Cutting planes from counting electrons and coupling spins: 9 electrons in 7 orbitals of GeCl at 2.75 Å

GeCl, with its nuclei 2.75 Å apart along z. We keep 9 electrons in 7 localized ROHF/def2-SVP orbitals of the doublet, and freeze the other 40. Filled in the mean field: 1 = s(Ge), 2 = px(Cl), 3 = py(Cl), 4 = σ(Ge–Cl). Half filled: 5 = px(Ge). Empty: 6 = σ*(Ge–Cl), 7 = py(Ge).

H = Σ h_pq E_pq + ½ Σ (pq|rs)(E_pq E_rs − δ_qr E_ps), where E_pq = a_p†a_q + b_p†b_q, and a and b annihilate up and down electrons. Our bounds are for this finite model, defined by these rounded integrals, with h_pq = h_qp, (pq|rs) = (qp|rs) = (rs|pq) and all others zero. Repulsion integrals under 2 were replaced by their mean field. All energies are in millihartree.
h11 = −2508, h22 = −3134, h33 = −3126, h44 = −3276, h55 = −2145, h66 = −2450, h77 = −2172, h14 = −130, h16 = −243, h25 = 89, h37 = 125, h46 = 322
(11|11) = 421, (11|22) = 176, (11|33) = 177, (11|44) = 233, (11|55) = 364, (11|66) = 335, (11|77) = 365, (22|22) = 515, (22|33) = 456, (22|44) = 423, (22|55) = 183, (22|66) = 264, (22|77) = 184, (33|33) = 508, (33|44) = 422, (33|55) = 181, (33|66) = 264, (33|77) = 189, (44|44) = 489, (44|55) = 227, (44|66) = 321, (44|77) = 232, (55|55) = 354, (55|66) = 297, (55|77) = 315, (66|66) = 335, (66|77) = 299, (77|77) = 357
(14|14) = 12, (15|15) = 79, (16|16) = 62, (17|17) = 78, (23|23) = 28, (24|24) = 32, (25|25) = 7, (26|26) = 8, (34|34) = 32, (36|36) = 8, (37|37) = 12, (45|45) = 4, (46|46) = 76, (47|47) = 4, (56|56) = 18, (57|57) = 20, (67|67) = 19
(11|14) = −2, (11|16) = −12, (11|25) = 19, (11|37) = 24, (11|46) = 65, (22|14) = 9, (22|16) = 38, (22|25) = −39, (22|37) = −42, (22|46) = −104, (33|14) = 9, (33|16) = 38, (33|25) = −32, (33|37) = −50, (33|46) = −103, (44|14) = 20, (44|16) = 52, (44|25) = −19, (44|37) = −26, (44|46) = −84, (55|14) = 4, (55|16) = 5, (55|25) = 18, (55|37) = 18, (55|46) = 49, (66|14) = 11, (66|16) = 19, (66|25) = 4, (66|37) = 4, (66|46) = 17, (77|14) = 5, (77|16) = 8, (77|25) = 14, (77|37) = 22, (77|46) = 48
(12|15) = 7, (12|56) = 2, (13|17) = 9, (13|67) = 2, (14|16) = 26, (14|46) = 5, (15|24) = 7, (15|26) = 3, (15|56) = 6, (16|46) = −4, (17|34) = 7, (17|36) = 3, (17|47) = 2, (17|67) = 8, (23|27) = −4, (23|35) = −3, (23|57) = 2, (24|26) = −13, (24|56) = 6, (25|37) = 7, (25|46) = 18, (26|45) = 2, (27|57) = 2, (34|36) = −13, (34|67) = 7, (35|57) = 2, (36|47) = 3, (37|46) = 24, (45|56) = 8, (47|67) = 8

How far can a lower bound on the energy E of the lowest doublet be raised by linear inequalities that can be derived by hand, with no new matrix conditions? The variational 2-RDM (two-electron reduced density matrix) lower bound, or bootstrap, is a semidefinite program. Its unknowns are the one- and two-body moments (expectation values), and it minimizes ⟨H⟩ under conditions that the true state meets. The moments that it finds, the minimizer, need not be those of any state. They can be taken real, and averaged over spin rotations and the changes of orbitals' signs that leave H unchanged. For an open shell, averaging over rotations makes the program smaller but the bound weaker. We start with the sum rules ⟨N⟩ = 9, ⟨E_pq N⟩ = 9⟨E_pq⟩ and ⟨S²⟩ = ¾, and with ⟨O†O⟩ ≥ 0 for every O that removes two electrons (the P condition), adds two (Q) or moves one (G). At each step we try several further conditions, and keep the cheapest that gains at least two thirds as much as the best.

For orbital 1, say, n1 = E11, m1 = 2 − n1, q1 = n1 − 1, S1 is its spin, and z1, s1 and d1 project on zero, single and double occupation. A configuration lists the number of electrons in each orbital. The upper bound comes from a truncated configuration-interaction (CI) trial state, here multireference CISD (up to two electrons moved from 2222001 or 0222201), at −15168.422. Its main configurations, with their weights rounded down, are 2222001 94.8%, 0222201 1.3%, 2220021 1.0%, 2122101 1.0%, 0222021 0.44%, 2121111 0.41%. We build several such states with the help of full CI, which is affordable here, and pick one with a small error. Full CI also guides the search, by showing how much is left to gain. Numbers are computed in floating point unless they are called proved. Proved bounds are rounded outwards. Unproved energies and gains can be off by 1 in their last digit, as we round them so that they add up. Working uses the printed numbers, an expectation value given without working uses the unrounded moments, and a 0 may be a small number rounded.

Step 1. P, Q and G give −15176.225, which leaves a gap of 7.803. We show a few of the moments, rounded, in units of 10⁻⁴. We mostly pick ones that differ a lot from the trial state's, or that a test below depends on.
moment | meaning | trial state | minimizer
q7 | excess electrons in py(Ge) | 19 | −2284
s7 | py(Ge) singly occupied | 9981 | 7684
z1 | s(Ge) empty | 187 | 304
S1·S7 | spin correlation of s(Ge) and py(Ge) | −1 | 119
S4·S5 | spin correlation of σ(Ge–Cl) and px(Ge) | 3 | −160
S4·S7 | spin correlation of σ(Ge–Cl) and py(Ge) | −27 | −203
E64 | an electron from σ(Ge–Cl) to σ*(Ge–Cl) | 443 | 372
Against the trial state, the minimizer changes the terms of H that move no electrons by +11.96. Among the others, it saves most on moving an electron from σ(Ge–Cl) to σ*(Ge–Cl) (−5.99), then a pair from s(Ge) to py(Ge) (−5.41), then a pair from s(Ge) to σ*(Ge–Cl) (−4.19).

To find the numbered tests, we scan thousands of simple inequalities at the minimizer, and pick a few that it breaks, favouring short ones with a large estimated gain.

(1) An odd number of electrons in py(Ge) leaves a net spin. With Y = q7 and T = 2 S1 − S7, Y + 2Tz is odd, so its square is at least 1, and averaging over rotations gives 3Y² + 4T² ≥ 3.
⟨Y²⟩ = ⟨1 − s7⟩ = 10000 − 7684 = 2316
⟨T²⟩ = ⟨3 s1 + ¾ s7 − 4 S1·S7⟩ = 3(26) + ¾(7684) − 4(119) = 5365
⟨3Y² + 4T² − 3⟩ = 3(2316) + 4(5365) − 30000 = −1592, which is impossible. The trial state gives 283. Mixing in 1592/1875 ≈ 85% of the trial state would repair it, so alone it can close at most that much of the gap.

(2) The spin of σ(Ge–Cl) can't pair fully with px(Ge) and py(Ge) at once. They have spin j ≤ 1, and its product with a spin ½ is at least −(j + 1)/2. So S4·(S5 + S7) ≥ −s4.
⟨s4 + S4·S5 + S4·S7⟩ = 209 + (−160) + (−203) = −154, which is impossible. The trial state gives 85. So alone it can close at most 154/239 ≈ 64% of the gap.

(3) While s(Ge) holds one electron, the other orbitals have spin 0 or 1, to make ½ in all. Then S1·S = ½(S² + S1² − (S − S1)²) is ¾ or −¼. So S1·S ≤ ¾ s1.
⟨S1·S⟩ = ⟨¾ s1 + S1·S2 + S1·S3 + S1·S4 + S1·S5 + S1·S6 + S1·S7⟩ = ¾(26) + (−15) + (−8) + (−26) + 72 + 14 + 119 = 175.5
⟨¾ s1 − S1·S⟩ = ¾(26) − 175.5 = −156, which is impossible. The trial state gives 14.6.

A condition's cost is its number of Lagrange multipliers: one for an equation or inequality, and r(r + 1)/2 for each spin block with r rows, which makes 3724 for P, Q and G. Its gain is the rise in the bound when we add it and solve again.
condition | cost | gain
(1) alone | 1 | 0.348
(2) alone | 1 | 0.085
(3) alone | 1 | 0.681
(3) for every choice of orbitals | 7 | 0.683
(1) for every choice of orbitals | 42 | 0.702
(2) for every choice of orbitals | 105 | 0.248
We keep (3) alone, and the gap falls to 7.122.

Step 2.
moment | meaning | trial state | minimizer
q7 | excess electrons in py(Ge) | 19 | −2340
s7 | py(Ge) singly occupied | 9981 | 7622
z1 | s(Ge) empty | 187 | 274
m3q7 | holes in py(Cl) times excess electrons in py(Ge) | 19 | 99
E64 | an electron from σ(Ge–Cl) to σ*(Ge–Cl) | 443 | 335

(4) X = m3 − q7, or 3 less the electrons in py(Cl) and py(Ge), takes integer values, so X² ≥ X.
⟨X⟩ = ⟨m3 − q7⟩ = 129 − (−2340) = 2469
⟨X²⟩ = ⟨1 + m3 + 2 z3 − s7 − 2 m3q7⟩ = 10000 + 129 + 2(3) − 7622 − 2(99) = 2315
⟨½X(X − 1)⟩ = ½(2315) − ½(2469) = −77, which is impossible. The trial state gives 0.8.

(5) An odd number of electrons in s(Ge) and py(Cl) leaves a net spin. With Y = m1 + m3 − 2 q7 − 1 and T = S1 + S3, Y + 2Tz is odd, so 3Y² + 4T² ≥ 3.
⟨Y²⟩ = ⟨5 − m1 − m3 + 4 q7 + 2 z1 + 2 z3 − 4 s7 + 2 m1m3 − 4 m1q7 − 4 m3q7⟩ = 50000 − 573 − 129 + 4(−2340) + 2(274) + 2(3) − 4(7622) + 2(144) − 4(190) − 4(99) = 9136
⟨T²⟩ = ⟨¾ s1 + ¾ s3 + 2 S1·S3⟩ = ¾(26) + ¾(124) + 2(−14) = 84.5
⟨3Y² + 4T² − 3⟩ = 3(9136) + 4(84.5) − 30000 = −2254, which is impossible. The trial state gives 221.

(6) The spin of s(Ge) can't pair fully with px(Cl), py(Cl) and σ(Ge–Cl) at once. They have spin j ≤ 3/2. So S1·(S2 + S3 + S4) ≥ −(5/4) s1.
⟨(5/4) s1 + S1·S2 + S1·S3 + S1·S4⟩ = (5/4)(26) + (−22) + (−14) + (−25) = −28.5, which is impossible. The trial state gives 18. So alone it can close at most 28.5/46.5 ≈ 61% of the gap.

condition | cost | gain
(4) alone | 1 | 0.022
(5) alone | 1 | 0.074
(6) alone | 1 | 0.157
(1) alone | 1 | 0.000
(4) for every choice of orbitals | 21 | 0.042
(1) for every choice of orbitals | 42 | 0.034
(5) for every choice of orbitals | 105 | 0.184
The last addition has cut the gain of (1) from 0.348 to 0.000. We keep (6) alone, and the gap falls to 6.965.

Step 3.
moment | meaning | trial state | minimizer
q7 | excess electrons in py(Ge) | 19 | −2283
s7 | py(Ge) singly occupied | 9981 | 7683
n5n6 | electrons in px(Ge) times electrons in σ*(Ge–Cl) | 61 | 591
S4·S7 | spin correlation of σ(Ge–Cl) and py(Ge) | −27 | −193
E64 | an electron from σ(Ge–Cl) to σ*(Ge–Cl) | 443 | 334

(7) Let T = S2 + S4, the spin of px(Cl) and σ(Ge–Cl), and R = S − T. They must couple to spin ½, so T·S = ½(S² + T² − R²) is 0 if T² = 0, and otherwise has these ranges: T² = ¾, −¼ to ¾; T² = 2, −½ to 1. So T² + 3 T·S ≥ 0.
⟨T²⟩ = ⟨¾ s2 + ¾ s4 + 2 S2·S4⟩ = ¾(262) + ¾(199) + 2(−8) ≈ 330
⟨T·R⟩ = ⟨S1·S2 + S2·S3 + S2·S5 + S2·S6 + S2·S7 + S1·S4 + S3·S4 + S4·S5 + S4·S6 + S4·S7⟩ = −10 + (−2) + (−93) + (−17) + (−154) + (−14) + (−7) + (−139) + (−63) + (−193) = −692
With T·S = T² + T·R, ⟨T² + 3 T·S⟩ = ⟨4 T² + 3 T·R⟩ = 4(330) + 3(−692) = −756, which is impossible. The trial state gives 78.

(8) W = 2 S4·S7 + S4·S5 vanishes unless σ(Ge–Cl) has an unpaired electron. If only orbital 7 has one too, W ≥ −3/2, and if only 5 has, W ≥ −¾. If both have, W is ¾ in the quartet and −¾ ± ½√3 in the doublets. So, rounding down, W ≥ −(13/8) s4.
⟨(13/8) s4 + 2 S4·S7 + S4·S5⟩ = (13/8)(199) + 2(−193) + (−139) ≈ −202, which is impossible. The trial state gives 126. So alone it can close at most 202/328 ≈ 62% of the gap.

(9) An orbital that is empty or doubly occupied acts as a spin ½ (Anderson's pseudospin), which adding a pair flips. W = ¼[(n5 − 1)(n6 − 1) + (E56² + E65²)] is a product of the pseudospins of px(Ge) and σ*(Ge–Cl). It is ¼ or −¾ if neither is singly occupied, and otherwise 0. So W ≤ ¼(1 − s5).
⟨¼(1 − s5) − W⟩ = ⟨¼ n6 + ½ d5 − ¼ n5n6 − ½ E65²⟩ = ¼(641) + ½(115) − ¼(591) − ½(216) = −38, which is impossible. The trial state gives 76. So alone it can close at most 38/114 ≈ 33% of the gap.

A triangle inequality says that the probabilities of an occupation pattern on three spin orbitals and of its opposite have a nonnegative sum.
condition | cost | gain
(7) alone | 1 | 0.221
(8) alone | 1 | 0.053
(9) alone | 1 | 0.036
(5) alone | 1 | 0.063
(7) for every choice of orbitals | 21 | 0.336
(9) for every choice of orbitals | 42 | 0.078
(5) for every choice of orbitals | 105 | 0.156
(8) for every choice of orbitals | 210 | 0.054
all triangle inequalities | 728 | 0.254
We keep (7) for every choice of orbitals, and the gap falls to 6.629.

In one more step we solve with 7 conditions, but the one that we would keep narrows the gap by under 1%. We stop without it.

Erdahl's T1 condition is ⟨O†O + OO†⟩ ≥ 0 for any sum O of products of three annihilators. The three-body terms cancel. T2 is like T1, but for products of a creator followed by two annihilators. T2′ extends T2 by letting each of its two squares add its own single annihilators, on any of the same orbitals, to O.
These three additions cost 23, and close 15% of the gap. Leaving out each addition in turn would lose 0.611, 0.107 and 0.336. For comparison, P, Q and G would leave 5.049 with all of T1 at a cost of 6958, or 1.239 with all of T2′ at a cost of 74781. On top of all of T2′, our inequalities would still gain 0.050, so it doesn't imply them all.

For the member of the multiplet with Sz = S, which S₊ annihilates, instead of the average over rotations, P, Q and G alone would cost 10675 and leave an energy gap of 3.840.

For the conditions that we kept, the Lagrange multipliers write H as a constant plus terms with nonnegative expectation values (a sum-of-squares certificate, too long to print). Rounding them and the trial state, checking in exact arithmetic and rounding the result outwards proves −15175.051 ≤ E ≤ −15168.422.
Evaluating the certificate in the trial state shows where the remaining gap is, rounded so as to add up: 0.064 in P, 2.802 in Q, 3.392 in G, 0.096 in (3), 0.135 in (6) and 0.140 in (7) for every choice of orbitals. Full CI gives −15169.221, so 0.799 of the gap is the trial state's own error.